Which operators carry a lower bound: 6 electrons in 5 orbitals of sulfur difluoride with its F1–S–F3 angle at 75°

Sulfur difluoride (F₂S, SMILES FSF, with its heavy atoms numbered from the left), with its F1–S–F3 angle set to 75°. Bond lengths in Å: F1–S, S–F3 1.63. We keep 6 electrons in 5 localized RHF/cc-pVDZ orbitals, and freeze the other 28. Filled in the mean field: 1 = σ(F1–S), 2 = σ(S–F3), 3 = p(S). Empty: 4 = σ*′(F1–S–F3), 5 = σ*(F1–S–F3).

Let a_p and b_p remove an up and a down electron from orbital p, and E_pq = a_p†a_q + b_p†b_q. Then H = Σ h_pq E_pq + ½ Σ (pq|rs) (E_pq E_rs − δ_qr E_ps) is defined by these rounded integrals, with h_pq = h_qp and (pq|rs) = (qp|rs) = (rs|pq). Any others are set to zero. That can drop small repulsion integrals, apart from their mean field, which we add to h. With that and the rounding, this H is only a model of the active space. Energies are in millihartree.
h11 = −3253, h22 = −3253, h33 = −2399, h44 = −2328, h55 = −2284, h12 = −107, h14 = 42, h15 = −11, h24 = 42, h25 = 11
(11|11) = 834, (11|22) = 342, (11|33) = 366, (11|44) = 497, (11|55) = 430, (22|22) = 834, (22|33) = 366, (22|44) = 497, (22|55) = 430, (33|33) = 498, (33|44) = 403, (33|55) = 406, (44|44) = 482, (44|55) = 416, (55|55) = 442
(12|12) = 4, (13|13) = 10, (14|14) = 93, (15|15) = 67, (23|23) = 10, (24|24) = 93, (25|25) = 67, (34|34) = 29, (35|35) = 22, (45|45) = 56
(11|12) = 4, (11|14) = 118, (11|15) = 110, (11|24) = −40, (11|25) = 12, (11|45) = 108, (22|12) = 4, (22|14) = −40, (22|15) = −12, (22|24) = 118, (22|25) = −110, (22|45) = −108, (33|12) = 6, (33|14) = −49, (33|15) = −41, (33|24) = −49, (33|25) = 41, (44|12) = 10, (44|14) = −4, (44|15) = 16, (44|24) = −4, (44|25) = −16, (55|12) = −2, (55|14) = −7, (55|15) = −15, (55|24) = −7, (55|25) = 15
(12|14) = −8, (12|24) = −8, (13|23) = 2, (13|34) = −12, (13|35) = −8, (14|15) = 72, (14|24) = 8, (14|25) = −6, (14|45) = 35, (15|24) = 6, (15|25) = −14, (15|45) = 26, (23|34) = −12, (23|35) = 8, (24|25) = −72, (24|45) = −35, (25|45) = 26

E₀ is the lowest energy of this finite-basis H for 6 electrons with total spin 0. ⟨H⟩ is linear in the moments γ_pq = ⟨E_pq⟩ and Γ(pq|rs) = ⟨E_pq E_rs⟩ − δ_qr γ_ps, the spin-free one- and two-electron reduced density matrices (RDMs). As H is real, we can take the state to be real, with γ_pq = γ_qp and Γ(pq|rs) = Γ(rs|pq) = Γ(qp|sr). Minimizing ⟨H⟩ over all values of the moments that meet a chosen set of necessary conditions is a semidefinite program, and gives a lower bound (the variational 2-RDM method, or bootstrap).

Our operators are the excitations E_pq, the triplet excitations M_pq = √6 b_p†a_q, the singlet pairs S_pq = b_q a_p + b_p a_q, the triplet pairs T_pq = √6 a_q a_p, the hole pairs S† and T†, and c_p = √2 a_p and c†. The square roots only clear fractions. Averaging a state over all directions of its spin leaves γ and Γ unchanged, so we always do so, for trial states too. Then γ and Γ determine the averages of our operators' products. Normal ordering gives
⟨E_pq†E_rs⟩ = δ_pr γ_qs + Γ(qp|rs)
⟨M_pq†M_rs⟩ = 3δ_pr γ_qs − Γ(qp|rs) − 2Γ(qs|rp)
⟨S_pq†S_rs⟩ = Γ(pr|qs) + Γ(ps|qr)

The N-representability conditions that we impose are:
- Sum rules, two for the number of electrons and one for the total spin: R = Σ γ_pp − 6, R_pq = Σ_r Γ(pq|rr) − 5γ_pq and V_pq = Σ_r Γ(pr|rq) + γ_pq are zero.
- Box bounds: 0 ≤ γ_pp ≤ 2, 0 ≤ Γ(pp|qq) ≤ 4, and any other γ is within ±1 and Γ within ±2.
- ⟨A†A⟩ ≥ 0 for each single operator A above.
- The square O†O has ⟨O†O⟩ ≥ 0 for every real combination O of the operators in a chosen basis, so that their moment matrix ⟨A†B⟩ is positive semidefinite. It has a block for each type of operator, and the constant 1 counts as type E. Complete blocks give the P (S, T), Q (S†, T†) and G (E, M) conditions.

This H is small enough to diagonalize, so we do that first. To make a trial state, we take the main kets of the exact lowest state, and optimize and round their amplitudes. This trial state, which we don't normalize, gives an upper bound. In its kets, pq creates the singlet pair a_p†b_q† + a_q†b_p†, and pp creates a_p†b_p†.
ψ = 500|11 22 33⟩ − 25|11 33 44⟩ − 25|22 33 44⟩ + 22|11 33 45⟩ − 22|22 33 45⟩ − 21|11 33 55⟩ − 21|22 33 55⟩ − 20|11 22 55⟩ − 15|11 22 44⟩ − 7|12 33 55⟩ + 5|11 25 33⟩ − 5|15 22 33⟩ − 4|11 24 33⟩ − 4|14 22 33⟩ + 4|33 44 55⟩
Its energy is U ≈ −11425.655, and its correlation energy, counted from its first ket, is 30. The orbitals hold 1.98, 1.98, 2.00, 0.02 and 0.02 electrons. By the gap we mean U minus the lower bound, and by a gain or loss a rise or fall of the lower bound. We also use E₀ to judge our progress and decide when to stop.

We start with all 111 operators in the basis. The bound is then −11426.697, and the gap is 1.042. Adding the T1 and T2 conditions as well, ⟨O†O + OO†⟩ ≥ 0 for every cubic O, would leave 0.180. The question is which of our operators the bound needs, if we let the gap grow to a limit of about 5.3. Choices are made before rounding, and ties or very near ties are broken arbitrarily. Gains, losses and computed bounds follow from the rounded gaps, so a very small gain or loss shows as zero. Moments, matrix entries, weights and other diagnostics are each rounded from unrounded values, so they can disagree in the last digits, or show as zero when small. Numbers are computed in floating point unless they are called proved. Proved bounds are rounded outwards, and the windows between them come from the printed numbers, as do percentages. By the minimizer we mean the optimal moments, taken near their analytic centre if they aren't unique.

Leaving aside the smallest blocks:
block | operators | gap without it | gap with no other block
E | 26 | 10.82 | 53.9
M | 25 | 2.579 | 303
S | 15 | 1.767 | 1424
S† | 15 | 7.07 | 773
T | 10 | 1.042 | 7819
T† | 10 | 2.052 | 7677

The dual solution is a certificate: it writes ⟨H⟩ as the bound plus nonnegative terms, such as weighted squares. A term's slack is its value in ψ, so the slacks add up to the gap and show where the bound, or ψ, falls short. In a tight certificate, an operator's square can therefore have a large weight only if the operator nearly annihilates ψ. A certificate's split into squares isn't unique, so squares that we quote in different places can come from different splits.

These are some of the certificate's main squares:
weight | operator | slack
205 | E14 + 0.75 E15 + 0.11 E11 − 0.32 + … | 0.10
204 | E24 − 0.75 E25 + 0.1 E22 − 0.3 + … | 0.10
129 | S11† + 0.56 S14† + 0.51 S15† + 0.09 S33† + … | 0.02
129 | S22† + 0.56 S24† − 0.51 S25† + 0.09 S33† + … | 0.02
126 | T14† + 0.89 T15† + 0.19 T24† − 0.03 T12† + … | 0.08
121 | T24† − 0.92 T25† − 0.17 T15† + 0.04 T12† + … | 0.09
30 | M15 + 0.95 M14 + 0.21 M11 − 0.18 M54 + … | 0.06
Since E14 puts an electron into the nearly full σ(F1–S), it nearly annihilates ψ, and its square averages to only 0.0091 there.
Since E24 puts an electron into the nearly full σ(S–F3), it nearly annihilates ψ, and its square averages to only 0.0091 there.

Losses from leaving out sum rules instead: the R_pp → 0.000; the other R_pq → 0.000; the spin rules → 0.257; all but R → 0.362.

We first remove the whole of blocks T, c and c†, which leaves a gap of 1.042. We then try removing each operator in turn, and drop E33, E35, E53, M12, M21, M33, M34, M35, M43, M53, S12, S13, S23, S34, S35, S13†, S23†, S34†, S35†, T13†, T23†, T34† and T35†, which add little. That leaves a gap of 1.060. From here we remove one operator at a time. Removing an operator is like adding an infinite ε to its diagonal entry in the moment matrix. As ε grows, the bound falls at the rate Z, the operator's diagonal entry in the certificate's Gram matrix. But Z shrinks as other operators take over, at first over the range r = −Z/(dZ/dε). So Zr is a rough guide to the loss. It is usually too low, and far too low if the others can't take over fully. One extra solve gives Z and r for every operator, from the interior-point solver's Hessian on the central path at a barrier weight of gap/200. The first time, we try every removal by solving again. After that we try the four with the least Zr, five at random, and those that lost least when last tried. We take the one that loses least, and the tables show it with a random sample of the others that we tried.

Next we remove these, with the gap after each: E55 → 1.069; T12† → 1.084.

With 66 operators left, the gap is 1.084. We try 14 removals, and show 7.
operator | Z | r | Zr | loss
E54 | 3.5 | 0.0038 | 0.013 | 0.015
M11 | 19 | 0.0012 | 0.023 | 0.030
M25 | 33 | 0.0079 | 0.26 | 0.335
M32 | 4.4 | 0.0082 | 0.036 | 0.016
M54 | 4.8 | 0.014 | 0.067 | 0.208
S15 | 3.2 | 0.0069 | 0.022 | 0.029
S14† | 75 | 0.0020 | 0.15 | 0.616
We remove E54, which moves an electron from σ*′(F1–S–F3) to σ*(F1–S–F3). That makes the constant matter more: its loss rises from 0.093 to 0.226.
The new minimizer has Γ(45|54) = −0.002 (0.007 in ψ; coefficient 56 in ⟨H⟩, counting every term with this moment) and Γ(12|45) = −0.006 (−0.003 in ψ; coefficient 0 in ⟨H⟩). For A = E54, B = E45, C = E12 and D = E21,
⟨A†A⟩ = γ44 + Γ(45|54) = 0.0170
⟨A†B⟩ = Γ(45|45) = 0.0093, ⟨B†B⟩ = γ55 + Γ(45|54) = 0.0217
⟨A†C⟩ = Γ(12|45) = −0.0064, ⟨B†C⟩ = Γ(12|54) = 0.0064, ⟨C†C⟩ = γ22 + Γ(12|21) = 0.0152
⟨A†D⟩ = Γ(12|54) = 0.0064, ⟨B†D⟩ = Γ(12|45) = −0.0064, ⟨C†D⟩ = Γ(12|12) = 0.0019, ⟨D†D⟩ = γ11 + Γ(12|21) = 0.0152
So O = A − 0.9B + 0.8C − 0.8D has ⟨O†O⟩ = −0.0041, against 0.035 in ψ.

With 65 operators left, the gap is 1.099. We try 12 removals, and show 8.
operator | Z | r | Zr | loss
E13 | 5.3 | 0.0082 | 0.043 | 0.064
E45 | 6.1 | 0.0031 | 0.019 | 0.012
M11 | 18 | 0.0013 | 0.023 | 0.042
M13 | 1.4 | 0.019 | 0.027 | 0.017
M31 | 4.4 | 0.0088 | 0.039 | 0.017
M32 | 4.4 | 0.0088 | 0.039 | 0.017
S25 | 3.0 | 0.0069 | 0.021 | 0.024
T45† | 0.0020 | 7.6 | 0.015 | 0.027
We remove E45, which moves an electron from σ*(F1–S–F3) to σ*′(F1–S–F3). That makes the constant matter more: its loss rises from 0.226 to 0.306.

Next we remove these, with the gap after each: S15 → 1.133; T45† → 1.157; S25 → 1.180; M13 → 1.225; M23 → 1.226; M31 → 1.226; M32 → 1.226; E13 → 1.298; E23 → 1.318; E31 → 1.322; E32 → 1.325.

With 53 operators left, the gap is 1.325. We try 11 removals, and show 8.
operator | Z | r | Zr | loss
E11 | 4.1 | 0.027 | 0.11 | 0.766
E12 | 1.4 | 0.026 | 0.036 | 0.205
E43 | 0.056 | 0.76 | 0.043 | 0.076
M11 | 30 | 0.0014 | 0.042 | 0.131
M14 | 35 | 0.010 | 0.35 | 6.99
M24 | 35 | 0.010 | 0.35 | 6.99
S24 | 2.4 | 0.016 | 0.038 | 0.133
S15† | 68 | 0.0029 | 0.20 | 33.9
We remove E43, which moves an electron from p(S) to σ*′(F1–S–F3).
The new minimizer has γ44 = 0.0174 (0.0195 in ψ), Γ(34|34) = −0.077 (−0.059 in ψ; coefficient 29 in ⟨H⟩), γ33 = 1.99 and Γ(34|43) = −0.0174. For O = E34 + 0.04 E43,
⟨O†O⟩ = [γ44 + Γ(34|43)] + 0.0016[γ33 + Γ(34|43)] + 0.08Γ(34|34) = 0.0000 + 0.0032 − 0.0062 = −0.0030, against 0.00022 in ψ.

Next we remove E34, which leaves a gap of 1.401.

With 51 operators left, the gap is 1.401. We try 9 removals, and show 7.
operator | Z | r | Zr | loss
E12 | 1.4 | 0.024 | 0.034 | 0.169
E21 | 1.4 | 0.024 | 0.034 | 0.169
E51 | 1.1 | 0.69 | 0.76 | 2.24
E52 | 1.1 | 0.69 | 0.76 | 2.24
M22 | 32 | 0.0027 | 0.086 | 0.156
S14 | 2.3 | 0.012 | 0.028 | 0.100
S22† | 130 | 0.031 | 4.0 | 16.05
We remove S14, which takes a singlet pair from σ(F1–S) and σ*′(F1–S–F3).
The new minimizer has Γ(11|44) = 0.009 (0.021 in ψ) and Γ(45|54) = −0.006 (0.007 in ψ; coefficient 56 in ⟨H⟩). For A = S14, B = S45, C = S44 and D = S22,
⟨A†A⟩ = Γ(11|44) + Γ(14|41) = 0.0040
⟨A†B⟩ = Γ(14|45) + Γ(15|44) = −0.0025, ⟨B†B⟩ = Γ(44|55) + Γ(45|54) = 0.0135
⟨A†C⟩ = 2Γ(14|44) = 0.0059, ⟨B†C⟩ = 2Γ(44|45) = 0.0006, ⟨C†C⟩ = 2Γ(44|44) = 0.032
⟨A†D⟩ = 2Γ(12|42) = 0.000, ⟨B†D⟩ = 2Γ(24|25) = 0.163, ⟨C†D⟩ = 2Γ(24|24) = −0.211, ⟨D†D⟩ = 2Γ(22|22) = 3.96
So O = A + 0.9B − 0.6C − 0.07D has ⟨O†O⟩ = −0.0046, against 0.013 in ψ.

With 50 operators left, the gap is 1.501. We try 10 removals, and show 8.
operator | Z | r | Zr | loss
E12 | 1.5 | 0.018 | 0.027 | 0.151
E21 | 1.4 | 0.016 | 0.022 | 0.092
E22 | 3.9 | 0.024 | 0.094 | 0.775
M22 | 29 | 0.0021 | 0.061 | 0.143
S24 | 2.6 | 0.010 | 0.026 | 0.084
S12† | 7.5 | 0.0069 | 0.052 | 8.41
S45† | 1.5 | 1.3 | 2.0 | 4.99
T14† | 100 | 0.018 | 1.8 | 1.212
We remove S24, which takes a singlet pair from σ(S–F3) and σ*′(F1–S–F3).
The new minimizer has Γ(45|54) = −0.006 (0.007 in ψ; coefficient 56 in ⟨H⟩) and Γ(22|44) = 0.009 (0.021 in ψ). For A = S45, B = S24, C = S22 and D = S11,
⟨A†A⟩ = Γ(44|55) + Γ(45|54) = 0.0139
⟨A†B⟩ = Γ(24|45) + Γ(25|44) = 0.0029, ⟨B†B⟩ = Γ(22|44) + Γ(24|42) = 0.0044
⟨A†C⟩ = 2Γ(24|25) = 0.166, ⟨B†C⟩ = 2Γ(22|24) = −0.027, ⟨C†C⟩ = 2Γ(22|22) = 3.96
⟨A†D⟩ = 2Γ(14|15) = −0.166, ⟨B†D⟩ = 2Γ(12|14) = 0.000, ⟨C†D⟩ = 2Γ(12|12) = 0.01, ⟨D†D⟩ = 2Γ(11|11) = 3.96
So O = A − 0.6B − 0.05C + 0.04D has ⟨O†O⟩ = −0.0033, against 0.0039 in ψ.

With 49 operators left, the gap is 1.585. We try 9 removals, and show 5.
operator | Z | r | Zr | loss
E11 | 4.7 | 0.022 | 0.10 | 0.763
E12 | 1.4 | 0.015 | 0.021 | 0.088
M11 | 26 | 0.0015 | 0.039 | 0.153
S24† | 91 | 0.0027 | 0.25 | 49.6
T15† | 97 | 0.021 | 2.0 | 1.42
We remove E12, which moves an electron from σ(S–F3) to σ(F1–S).

Next we remove E21, which leaves a gap of 1.821.

With 47 operators left, the gap is 1.821. We try 11 removals, and show 8.
operator | Z | r | Zr | loss
1 | 85 | 0.0013 | 0.11 | 0.354
E11 | 6.3 | 0.013 | 0.082 | 1.047
E14 | 119 | 0.0031 | 0.37 | 0.742
M11 | 34 | 0.0031 | 0.11 | 0.271
M22 | 34 | 0.0031 | 0.11 | 0.271
M25 | 38 | 0.018 | 0.68 | 25.66
S12† | 8.5 | 0.010 | 0.085 | 24.10
S55† | 0.64 | 2.8 | 1.8 | 3.16
We remove M11, which flips the spin in σ(F1–S). That makes E11 matter more: its loss rises from 1.047 to 103.5.
The new minimizer has Γ(12|41) = 0.002 (0.014 in ψ; coefficient −16 in ⟨H⟩). For A = M11, B = M24, C = M42 and D = M52,
⟨A†A⟩ = 3γ11 − 3Γ(11|11) = 0.0057
⟨A†B⟩ = −Γ(11|24) − 2Γ(12|41) = 0.0173, ⟨B†B⟩ = 3γ44 − 2Γ(22|44) − Γ(24|42) = 0.042
⟨A†C⟩ = −Γ(11|24) − 2Γ(12|41) = 0.02, ⟨B†C⟩ = −3Γ(24|24) = 0.33, ⟨C†C⟩ = 3γ22 − 2Γ(22|44) − Γ(24|42) = 5.93
⟨A†D⟩ = −Γ(11|25) − 2Γ(12|51) = 0.00, ⟨B†D⟩ = −3Γ(24|25) = −0.25, ⟨C†D⟩ = −2Γ(22|45) − Γ(24|52) = −0.01, ⟨D†D⟩ = 3γ22 − 2Γ(22|55) − Γ(25|52) = 5.91
So O = A − 0.8B + 0.04C − 0.03D has ⟨O†O⟩ = −0.012, against 0.0025 in ψ.

With 46 operators left, the gap is 2.092. We try 15 removals, and show 6.
operator | Z | r | Zr | loss
1 | 121 | 0.0020 | 0.24 | 0.423
E22 | 6.4 | 0.015 | 0.10 | 0.887
M22 | 17 | 0.0065 | 0.11 | 0.159
M52 | 0.25 | 2.0 | 0.50 | 1.12
S44 | 62 | 0.023 | 1.4 | 2.54
S25† | 67 | 0.0039 | 0.26 | 34.4
We remove M22, which flips the spin in σ(S–F3).
The new minimizer has Γ(12|24) = 0.004 (0.014 in ψ; coefficient −16 in ⟨H⟩). For A = M22, B = M14, C = M41 and D = M51,
⟨A†A⟩ = 3γ22 − 3Γ(22|22) = 0.0068
⟨A†B⟩ = −2Γ(12|24) − Γ(14|22) = 0.0159, ⟨B†B⟩ = 3γ44 − 2Γ(11|44) − Γ(14|41) = 0.041
⟨A†C⟩ = −2Γ(12|24) − Γ(14|22) = 0.016, ⟨B†C⟩ = −3Γ(14|14) = 0.341, ⟨C†C⟩ = 3γ11 − 2Γ(11|44) − Γ(14|41) = 5.93
⟨A†D⟩ = −2Γ(12|25) − Γ(15|22) = 0.00, ⟨B†D⟩ = −3Γ(14|15) = 0.25, ⟨C†D⟩ = −2Γ(11|45) − Γ(14|51) = 0.01, ⟨D†D⟩ = 3γ11 − 2Γ(11|55) − Γ(15|51) = 5.90
So O = A − 0.9B + 0.05C + 0.04D has ⟨O†O⟩ = −0.011, against 0.0025 in ψ.

With 45 operators left, the gap is 2.251. We try 12 removals, and show 7.
operator | Z | r | Zr | loss
1 | 177 | 0.0028 | 0.50 | 0.502
E15 | 107 | 0.011 | 1.2 | 8.43
M14 | 25 | 0.017 | 0.43 | 14.71
M24 | 25 | 0.017 | 0.43 | 14.71
S44 | 69 | 0.028 | 1.9 | 2.66
S45 | 149 | 0.0091 | 1.4 | 0.89
S55 | 21 | 0.025 | 0.53 | 2.08
We remove the constant.
The new minimizer has Γ(11|25) = 0.059 (0.036 in ψ; coefficient 24 in ⟨H⟩) and Γ(11|44) = 0.010 (0.021 in ψ). For A = E25, B = E11, C = E44 and D = 1,
⟨A†A⟩ = γ55 + Γ(25|52) = 0.0184
⟨A†B⟩ = Γ(11|25) = 0.0589, ⟨B†B⟩ = γ11 + Γ(11|11) = 3.9589
⟨A†C⟩ = Γ(25|44) = 0.0060, ⟨B†C⟩ = Γ(11|44) = 0.0105, ⟨C†C⟩ = γ44 + Γ(44|44) = 0.0392
⟨A†D⟩ = γ25 = 0.02208, ⟨B†D⟩ = γ11 = 1.9801, ⟨C†D⟩ = γ44 = 0.0200, ⟨D†D⟩ = 1
So O = A − 0.9B − 0.8C + 1.8D has ⟨O†O⟩ = −0.0039, against 0.030 in ψ.

Next we remove E44, which leaves a gap of 3.20.

With 43 operators left, the gap is 3.20. We try 9 removals, and show 5.
operator | Z | r | Zr | loss
E42 | 1.2 | 0.66 | 0.79 | 1.06
M44 | 30 | 0.021 | 0.63 | 65.2
S45 | 118 | 0.010 | 1.2 | 0.82
S25† | 80 | 0.016 | 1.3 | 349
T24† | 86 | 0.040 | 3.4 | 3.85
We remove S45, which takes a singlet pair from σ*′(F1–S–F3) and σ*(F1–S–F3). That makes S45† matter more: its loss rises from 4.58 to 7.33.
The new minimizer has Γ(45|54) = −0.011 (0.007 in ψ; coefficient 56 in ⟨H⟩), Γ(11|11) = 1.98, Γ(12|12) = 0, Γ(14|15) = −0.098, Γ(22|22) = 1.98, Γ(24|25) = 0.098 and Γ(44|55) = 0.017. For O = S45 + 0.05 S11 − 0.05 S22,
⟨O†O⟩ = [Γ(44|55) + Γ(45|54)] + 0.005Γ(11|11) + 0.005Γ(22|22) + 0.2Γ(14|15) − 0.2Γ(24|25) − 0.01Γ(12|12) = 0.0060 + 0.0099 + 0.0099 − 0.0196 − 0.0196 + 0.0000 = −0.0134, against 0.0003 in ψ.

With 42 operators left, the gap is 4.02. We try 11 removals, and show 6.
operator | Z | r | Zr | loss
M51 | 0.48 | 2.9 | 1.4 | 2.38
S11 | 0.30 | 2.2 | 0.66 | 1.16
S22 | 0.30 | 2.2 | 0.66 | 1.16
S33 | 0.25 | 3.0 | 0.75 | 1.06
S12† | 43 | 0.013 | 0.56 | 119.9
T14† | 77 | 0.056 | 4.3 | 4.51
We remove S33, which takes a singlet pair from p(S). That makes S44† matter more: its loss rises from 5.31 to 60.3.
The new minimizer has Γ(45|45) = −0.0053 (0.011 in ψ; coefficient 56 in ⟨H⟩), Γ(34|34) = −0.141 (−0.06 in ψ; coefficient 29 in ⟨H⟩), Γ(11|11) = 1.97, Γ(13|13) = 0.01, Γ(14|14) = −0.109, Γ(15|15) = −0.084, Γ(33|33) = 1.98, Γ(35|35) = −0.105, Γ(44|44) = 0.0204 and Γ(55|55) = 0.033. For O = S44 + 0.6 S55 + 0.1 S11 + 0.1 S33,
⟨O†O⟩ = 2Γ(44|44) + 0.72Γ(55|55) + 0.02Γ(11|11) + 0.02Γ(33|33) + 2.4Γ(45|45) + 0.4Γ(14|14) + 0.4Γ(34|34) + 0.24Γ(15|15) + 0.24Γ(35|35) + 0.04Γ(13|13) = 0.1436 (diagonal) − 0.1577 (cross terms) = −0.0141, against 0.035 in ψ.

Every removal that we try now would take the gap past our limit, so we stop. A check of all the removals shows that the cheapest, of S11, would raise it to 6.13. We end with these 41 operators, for which the bound is −11430.74 and the gap is 5.08:
Block E: E11, E14, E15, E22, E24, E25, E41, E42, E51, E52
Block M: M14, M15, M24, M25, M41, M42, M44, M45, M51, M52, M54, M55
Block S: S11, S22, S44, S55
Block S†: all but S13†, S23†, S34† and S35†
Block T†: T14†, T15†, T24†, T25†

Losses don't add. Two operators that can stand in for each other lose more together than the sum, and two that need each other lose less. We try a random 40 of the 556 pairs that share an orbital or a block. These are the three that lose most relative to the sum, the two that lose least, and two more at random:
A | B | without A | without B | without both
E11 | E15 | 118.8 | 17.13 | 185.7
E14 | E42 | 3.14 | 1.09 | 5.56
E15 | E25 | 17.13 | 17.13 | 25.1
E42 | M14 | 1.09 | 90.6 | 91.7
M24 | S22† | 90.6 | 604 | 679
M54 | M55 | 109.1 | 50.5 | 200.9
S22† | S24† | 604 | 381 | 700

The sum-of-squares certificate for the conditions that we chose, rounded to rational numbers and verified in exact arithmetic, proves E₀ ≥ −11430.74. These are some of its main squares:
weight | operator | slack
133 | S14† + 0.88 S15† + 0.68 S11† − 0.07 S24† + … | 0.1
132 | S22† + 0.68 S24† − 0.67 S25† − 0.08 S45† + … | 0.1
96 | E24 − 0.79 E25 + 0.25 E14 + 0.13 E15 + … | 0.3
70 | S11† + 0.13 S15† + 0.1 S45† − 0.07 S12† + … | 0.04
63 | M14 + 0.69 M15 − 0.36 M54 − 0.29 M44 + … | 0.2
63 | M24 − 0.69 M25 + 0.35 M54 − 0.3 M44 + … | 0.2
To see why S22† and S45† go together, note that S22†|11 33 45⟩ = 2 S45†|11 22 33⟩. These kets have amplitudes 22 and 500 in ψ, so they cancel in S22† − 0.088 S45†. Its square averages to 0.017 in ψ, against 0.032 for S22† alone.
Note that S11†|22 33 45⟩ = 2 S45†|11 22 33⟩. These kets have amplitudes −22 and 500 in ψ, so they cancel in S11† + 0.088 S45†. Its square averages to 0.017 in ψ, against 0.032 for S11† alone.

With the trial state, we have proved −11430.74 ≤ E₀ ≤ −11425.65, a window of 5.09, or 17% of ψ's correlation energy. Our earlier diagonalization gave E₀ ≈ −11425.83, so the lower bound is off by 4.91 and the upper by 0.18.